Proving the ground-state spin of a seven-site cluster with 11 bonds as the repulsion varies

The seven sites have one orbital each, and the 11 bonds are 1–2–…–7, 1–3, 1–5, 1–7, 3–5 and 3–6. The Hamiltonian is H = −t Σ hᵢⱼ + U Σ nᵢ↑nᵢ↓, where hᵢⱼ = Σσ (c†ᵢσ cⱼσ + h.c.) hops along a bond. Here t = 1, so energies are in units of t.

E(S) is the finite model's lowest energy with four electrons and total spin S. Which spin is lowest at each point of 0.25 ≤ U ≤ 1.5?

Lower bounds are rounded down, intervals where the spin is proved are rounded inwards, and those that contain a crossing outwards. Percentages come from the printed intervals.

The one-electron levels are −3.450, −0.851, −0.728, 0.345, 0.725, 1.556 and 2.403, so four free electrons close a shell below a gap of 0.123. Values on a grid prove nothing in between, but each E is a minimum of functions linear in U, and so is concave. It therefore lies above the chord through any two lower bounds, between their points, and below the straight line ⟨H(U)⟩ of any one trial state, whose slope is that state's number of doubly occupied sites. The lower bounds below come from verified Cholesky factorizations (the numbers of multiplets are 196 for S = 0 and 210 for S = 1; 0.1 s in all), and the lines from the lowest state at each point, rounded upwards.

U | E(0) ≥ | line above E(0) | E(1) ≥ | line above E(1) | other spins ≥
0.25 | −8.4499 | −8.5947 + 0.5795U | −8.3833 | −8.4774 + 0.3768U | −4.6848
0.65 | −8.2368 | −8.5547 + 0.4893U | −8.2380 | −8.4653 + 0.3498U | −4.6848
0.8 | −8.1656 | −8.5344 + 0.4611U | −8.1863 | −8.4583 + 0.3401U | −4.6848
1.5 | −7.8793 | −8.4265 + 0.3649U | −7.9634 | −8.4098 + 0.2977U | −4.6848

The lines above E(1) from U = 0.8 and 1.5 meet at U ≈ 1.14387, at a height of −8.0693. The nearest rival chord, under E(0), is at −8.0250 there and clears both ends too, so S = 1 on that whole interval. Between U = 0.65 and 0.25, the chord under E(0) minus the line −8.4653 + 0.3498U above E(1) goes from 0.00113 to −0.07205, which gives S = 1 from 0.65 down to 0.644. The points were chosen one at a time, each near the middle of a long stretch that was still open. Using every interval's chords and the lines from its two ends, they decide this much:

point added | proved | share of the range left open
0.25 and 1.5 | S = 0 on (0.25, 0.52); S = 1 on (0.98, 1.5) | 37%
0.8 | S = 0 on (0.25, 0.59); S = 1 on (0.69, 1.5) | 8.0%
0.65 | S = 0 on (0.25, 0.639); S = 1 on (0.644, 1.5) | 0.40%

The singlet and the triplet cross somewhere in 0.639 ≤ U ≤ 0.644. At U = 0.65 their lines' slopes are 0.4893 and 0.3498, so raising U favours the triplet.